A moment bootstrap for the attractive Hubbard model on the square lattice of coupled ladders at n = 1/2

Spin-½ electrons move on an infinite two-dimensional lattice with sites A and B in each cell. Each cell's bonds, with the far end's cell offset in brackets, are of three types:
  α (in ladders): A–B, with t = 1
  β (in ladders): A–A(0,1), B–B(0,1), with t = 1
  γ (between ladders): B–A(1,0), with t = 0.3
Each site has four bonds.

  H = −Σ_bonds t T_ij + Σ_sites U d_i,

with T_ij = Σ_σ (c†_iσ c_jσ + h.c.), n_i = n_i↑ + n_i↓ and d_i = n_i↑ n_i↓. Here U = −4. There are n = 1/2 electrons per site, or 1 per cell, and e is the ground-state energy per site. Which families of operators raise the lower bound on e most?

Bounds on e are rounded outwards (lower ones down, upper ones up). Gaps and percentages come from the rounded bounds.

For any operators O_a, the matrix ⟨O_a† O_b⟩ is positive semidefinite. The expectation values (moments) of a ground state averaged over the symmetries of H obey this. So the least energy of all symmetric moments that do, and that have the given density, is a lower bound, which a sum of squares certifies. Sites are named by position, so B10 is site B of cell (1,0). The equation of motion
  [c↑(A11), H] = −0.3 c↑(B01) − [c↑(A10) + c↑(B11) + c↑(A12)] − 4 n↓(A11) c↑(A11)
suggests which O to try.

Positive density matrices on single bonds, kept throughout, give e ≥ −2.2241. At that optimum the amplitudes g = ⟨c†_i↑ c_j↑⟩ around a site have Σg² = 4 × 0.2393² ≈ 0.229, above Pauli's limit ⟨n↑⟩(1 − ⟨n↑⟩) = 0.250 × 0.750 ≈ 0.188. Operators are taken from windows: those of radius 0 to 3, counted in bonds, around the site A00 hold 1, 5, 13 and 25 sites. Taking as O every c_i and c†_i in the largest window gives −2.0181. That optimum has Σg² = 3 × 0.1855² + 0.1166² ≈ 0.117. The site is empty, spin up, spin down or doubly occupied with probabilities 0.709, 0.041, 0.041 and 0.209, for which Cauchy–Schwarz allows 0.041(√0.709 + √0.209)² ≈ 0.069, so no state has these moments. Adding b_iσ = (2n_i,−σ − 1)c_iσ gives −1.6673. With windows of radius 0, 1, 2 and 3 this bound is −2.2241, −1.8957, −1.6937 and −1.6673.

Upper bounds come from trial states. Uncorrelated sites, filled at random so as to minimize just the on-site terms, have energy −1. A BCS state (on-site pair amplitudes up to 0.30) gives e ≤ −1.5121. Separate strips holding 3/4 of the bonds, in matrix-product states of bond dimension 120, give e ≤ −1.5569. A gap is the distance from a lower bound to −1.5569, relative to the energy −1 + 1.5569 = 0.5569 gained over the uncorrelated sites.

Each round now tries every remaining family and keeps the best. One-site operators fill the window of radius 2, and the others that of radius 1, which has 4 bonds. Here a pair i, j is a bond; l is two bonds from i; ñ_i = n_i − 1; S is the spin. Adjoints and all spin components are included. The 3-site ρ is the density matrix of the sites A00 B00 A01, A00 A01 A02, B00 B01 A10 and A00 B00 A10. A ground state also has ⟨[H, O]⟩ = 0, which is tried for number-conserving O of low degree whose equation needs no new moments. Each entry is the rise of the rounded lower bound, in percent of the distance 0.1104 from −1.6673 to the upper bound, and 0 stands for anything under 0.05.
family | new moments at first | round 1 | round 2 | round 3 | round 4 | round 5 | round 6
{n_i, n_i², S_i, c†_i c_j} | 138 | 0 | 0 | 0 | 0 | 0 | 0
{c_i c_i, c_i c_j} | 43 | 0 | 0 | 0 | 0 | 0 | 0.1
ñ_i c_j | 148 | 14.3 | kept | kept | kept | kept | kept
S_i c_j | 148 | 11.3 | 4.1 | 1.6 | kept | kept | kept
c†_i c_j c_j | 145 | 4.7 | 10.2 | kept | kept | kept | kept
ñ_i ñ_j | 8 | 0 | 0 | 0 | 0 | 0 | 0
ñ_i b_j | 148 | 6.1 | 2.8 | 0.5 | 0.5 | 0.5 | 0.6
c†_i c_l | 36 | 0 | 0 | 0 | 0 | 0 | 0
S_i c_l | 238 | 1.4 | 0.9 | 0.5 | 1.7 | kept | kept
3-site ρ | 267 | 3.5 | 0.8 | 0.5 | 0.8 | 0.9 | 1.0
⟨[H, O]⟩ = 0 | 0 | 0.2 | 0 | 0.1 | 1.6 | 1.2 | kept
Once ñ_i c_j is in, the gain from c†_i c_j c_j grows from 4.7% to 10.2%. Once S_i c_j is in, the gain from ⟨[H, O]⟩ = 0 grows from 0.1% to 1.6%.

In the ladder each row adds to those above it. The last columns are some uncertified means at one optimum. Sums and limits use their unrounded values.
added | moments | largest matrix | seconds for this solve alone | lower bound | gap | d_i | T_ij on α | T_ij on β | T_ij on γ | S_i·S_j on γ | Σg² | its Cauchy–Schwarz limit
bonds only | 26 | 4 | <0.1 | −2.2241 | 120% | 0.161 | 0.957 | 0.957 | 0.957 | −0.133 | 0.229 | 0.131
c_i | 62 | 25 | <0.1 | −2.0181 | 83% | 0.209 | 0.742 | 0.742 | 0.466 | −0.034 | 0.117 | 0.069
b_i | 143 | 50 | <0.1 | −1.6673 | 20% | 0.164 | 0.678 | 0.640 | 0.231 | −0.006 | 0.083 | 0.129
ñ_i c_j | 291 | 58 | 0.1 | −1.6515 | 17% | 0.158 | 0.696 | 0.639 | 0.226 | −0.019 | 0.085 | 0.135
c†_i c_j c_j | 442 | 66 | 0.2 | −1.6402 | 15% | 0.154 | 0.698 | 0.638 | 0.243 | −0.016 | 0.085 | 0.138
S_i c_j | 593 | 74 | 0.3 | −1.6384 | 15% | 0.154 | 0.697 | 0.638 | 0.239 | −0.004 | 0.085 | 0.139
S_i c_l | 869 | 86 | 0.8 | −1.6365 | 14% | 0.154 | 0.694 | 0.637 | 0.240 | −0.004 | 0.084 | 0.138
⟨[H, O]⟩ = 0 | 869 | 86 | 0.6 | −1.6352 | 14% | 0.151 | 0.706 | 0.641 | 0.247 | −0.005 | 0.086 | 0.142
3-site ρ | 986 | 86 | 0.9 | −1.6341 | 14% | 0.151 | 0.707 | 0.641 | 0.251 | −0.006 | 0.087 | 0.142
all the others at once | 1311 | 94 | 2 | −1.6333 | 14% | 0.150 | 0.709 | 0.642 | 0.253 | −0.005 | 0.087 | 0.143
A spin with four neighbours has Σ_j S_i·S_j ≥ −1.5. In the row 'c_i', a site holds a spin with probability 0.082, which allows −0.123, yet the sum is −0.220. The later rows respect this to 0.01.

From the bound −1.6341 after round 6, leaving out c_i costs 0.2146; b_i costs 0.0719; c†_i c_j c_j costs 0.0107; ñ_i c_j costs 0.0087; S_i c_j costs 0.0042; S_i c_l costs 0.0016; ⟨[H, O]⟩ = 0 costs 0.0014; 3-site ρ costs 0.0011.

The gap 0.0764 of the best bound splits among the terms of H by the difference of their uncertified means:
term | coefficient per site | mean in the bound | in the best trial state | part of the gap
d_i | −4 | 0.150 | 0.155 | −0.020
T_ij on α bonds | −0.5 | 0.709 | 0.727 | −0.009
T_ij on β bonds | −1 | 0.642 | 0.575 | 0.067
T_ij on γ bonds | −0.15 | 0.253 | 0.000 | 0.038

Result: −1.6333 ≤ e ≤ −1.5569, a gap of 14%. The best mean-field energy found, −1.5121, is too high by 0.0448 to 0.1212.